Twelve quantum particles joined as an antiprism on a ring of six: bounds from springs

Twelve distinguishable particles of mass 1, except that number 12 has mass 2, move in the two-dimensional continuum at zero total momentum. They are bonded along 1–2, 1–3, 1–11, 1–12, 2–3, 2–4, 2–12, 3–4, 3–5, 4–5, 4–6, 5–6, 5–7, 6–7, 6–8, 7–8, 7–9, 8–9, 8–10, 9–10, 9–11, 10–11, 10–12, 11–12, and H = Σpᵢ²/2mᵢ + Σ_bonds v(r), with ħ = 1. Bound the ground-state energy E for v = −1/r and v = r.

Bounds are rounded outwards (lower ones down, upper ones up), and the constants in their formulas in the safe direction. Percentages come from the printed numbers.

If the kinetic energy is at least Σap², with each p conjugate to its bond, then E is at least the sum of the lowest levels e(a) of ap² + v. The naive split divides each particle's 1/2m equally among its bonds. Any springs kr²/2 on the bonds give a split that wastes nothing: if their ground state has ⟨r²⟩ = D on a bond, then a = kD²/2 and p = Σₗ⟨rₗ·r⟩pₗ/⟨r²⟩ (optimized Hall–Post). In the tables D, a and e are rounded down in turn, and sums count each bond of a row. For k = 1 the normal modes' z = ω² solve (z − 3)(z − 4)²(z − 6)³(z² − 6z + 6)(z³ − 11z² + 35z − 26) = 0, and are 1.06, 1.27, 3, 4, 4, 4.46, 4.73, 5.47, 6, 6, 6, so Σω = ΣD ≈ 21.9.
bonds | naive a | D | a
1–2, 10–11 | 1/8 + 1/8 = 1/4 | 0.915725 | 0.419276
1–3, 9–11 | 1/8 + 1/8 = 1/4 | 0.948768 | 0.450080
1–11 | 1/8 + 1/8 = 1/4 | 0.950918 | 0.452122
1–12, 11–12 | 1/8 + 1/16 = 3/16 | 0.786958 | 0.309651
2–3, 9–10 | 1/8 + 1/8 = 1/4 | 0.914364 | 0.418030
2–4, 8–10 | 1/8 + 1/8 = 1/4 | 0.948614 | 0.449934
2–12, 10–12 | 1/8 + 1/16 = 3/16 | 0.818868 | 0.335272
3–4, 8–9 | 1/8 + 1/8 = 1/4 | 0.915690 | 0.419244
3–5, 7–9 | 1/8 + 1/8 = 1/4 | 0.950536 | 0.451759
4–5, 7–8 | 1/8 + 1/8 = 1/4 | 0.915725 | 0.419276
4–6, 6–8 | 1/8 + 1/8 = 1/4 | 0.950804 | 0.452014
5–6, 6–7 | 1/8 + 1/8 = 1/4 | 0.915801 | 0.419345
5–7 | 1/8 + 1/8 = 1/4 | 0.950918 | 0.452122

For v = −1/r, scaling gives e(a) = −1/a. The best springs obey k ∝ 1/D^(3/2), solved by iteration (0.2 s) and rounded.
bond | naive e | e at k = 1 | tuned k | D | a | e
1–2 (×2) | −4.000 | −2.386 | 0.71 | 1.0686 | 0.4053 | −2.468
1–3 (×2) | −4.000 | −2.222 | 0.62 | 1.1702 | 0.4245 | −2.356
1–11 | −4.000 | −2.212 | 0.68 | 1.0965 | 0.4087 | −2.447
1–12 (×2) | −5.334 | −3.230 | 1 | 0.8480 | 0.3595 | −2.782
2–3 (×2) | −4.000 | −2.393 | 0.65 | 1.1312 | 0.4158 | −2.406
2–4 (×2) | −4.000 | −2.223 | 0.6 | 1.1951 | 0.4284 | −2.335
2–12 (×2) | −5.334 | −2.983 | 0.91 | 0.9025 | 0.3706 | −2.699
3–4 (×2) | −4.000 | −2.386 | 0.61 | 1.1769 | 0.4224 | −2.368
3–5 (×2) | −4.000 | −2.214 | 0.57 | 1.2357 | 0.4351 | −2.299
4–5 (×2) | −4.000 | −2.386 | 0.6 | 1.1907 | 0.4253 | −2.352
4–6 (×2) | −4.000 | −2.213 | 0.56 | 1.2455 | 0.4343 | −2.303
5–6 (×2) | −4.000 | −2.385 | 0.6 | 1.1955 | 0.4287 | −2.333
5–7 | −4.000 | −2.212 | 0.56 | 1.2484 | 0.4363 | −2.293
Summing over bonds gives E ≥ −101.336 (naive), −58.466 (k = 1) and −58.142 (tuned k). Parabolas α + 2.68 kr²/2 that touch v lie above it, so envelope theory gives Σα + Σω ≤ −43.603 + 17.761 × √2.68, and E ≤ −14.526. A Gaussian with variances sD has ⟨H⟩ ≤ 4.4401/s − 28.471/√s, so E ≤ −45.640 at s = 0.0973. Write it as exp(−ρ²/4s). Any function of this hyperradius ρ sees at most −0.80730∇² − 128.92/ρ in 22 dimensions, the operator that reproduces those terms, so E ≤ −46.683.
Thus −58.142 ≤ E ≤ −46.683. Relative to the best upper bound, the three splits fall short by 117%, 25% and 25%, and the envelope misses by 69%. Tuning the springs closes 3% of the gap left at k = 1.

For v = r, scaling gives e(a) ≥ 1.73721 a^(1/3). The best springs obey k ∝ 1/√D, solved by iteration (0.2 s) and rounded.
bond | naive e | e at k = 1 | tuned k | D | a | e
1–2 (×2) | 1.094 | 1.30022 | 0.92 | 0.949733 | 0.414916 | 1.29570
1–3 (×2) | 1.094 | 1.33131 | 0.9 | 0.993032 | 0.443750 | 1.32504
1–11 | 1.094 | 1.33332 | 0.9 | 0.987331 | 0.438670 | 1.31997
1–12 (×2) | 0.994 | 1.17528 | 1 | 0.801807 | 0.321447 | 1.19002
2–3 (×2) | 1.094 | 1.29893 | 0.92 | 0.954704 | 0.419271 | 1.30022
2–4 (×2) | 1.094 | 1.33117 | 0.9 | 0.993825 | 0.444459 | 1.32575
2–12 (×2) | 0.994 | 1.20684 | 0.98 | 0.836374 | 0.342765 | 1.21576
3–4 (×2) | 1.094 | 1.30019 | 0.91 | 0.961248 | 0.420418 | 1.30140
3–5 (×2) | 1.094 | 1.33297 | 0.9 | 0.999129 | 0.449216 | 1.33046
4–5 (×2) | 1.094 | 1.30022 | 0.91 | 0.961718 | 0.420830 | 1.30183
4–6 (×2) | 1.094 | 1.33322 | 0.9 | 0.999649 | 0.449684 | 1.33092
5–6 (×2) | 1.094 | 1.30029 | 0.91 | 0.961914 | 0.421001 | 1.30200
5–7 | 1.094 | 1.33332 | 0.9 | 0.999909 | 0.449918 | 1.33115
Summing over bonds gives E ≥ 25.856 (naive), 31.08792 (k = 1) and 31.08932 (tuned k). Parabolas α + 1.16 kr²/2 that touch v lie above it, so envelope theory gives Σα + Σω ≤ 11.248 + 20.961 × √1.16, and E ≤ 33.824. A Gaussian with variances sD has ⟨H⟩ ≤ 5.2401/s + 29.311 √s, so E ≤ 31.206 at s = 0.504. Functions of its hyperradius see at most −0.95275∇² + 6.3206 ρ in 22 dimensions, so E ≤ 31.190.
Thus 31.08932 ≤ E ≤ 31.190. Relative to the best upper bound, the three splits fall short by 17%, 0.33% and 0.32%, and the envelope misses by 8.4%. Tuning the springs closes 1% of the gap left at k = 1.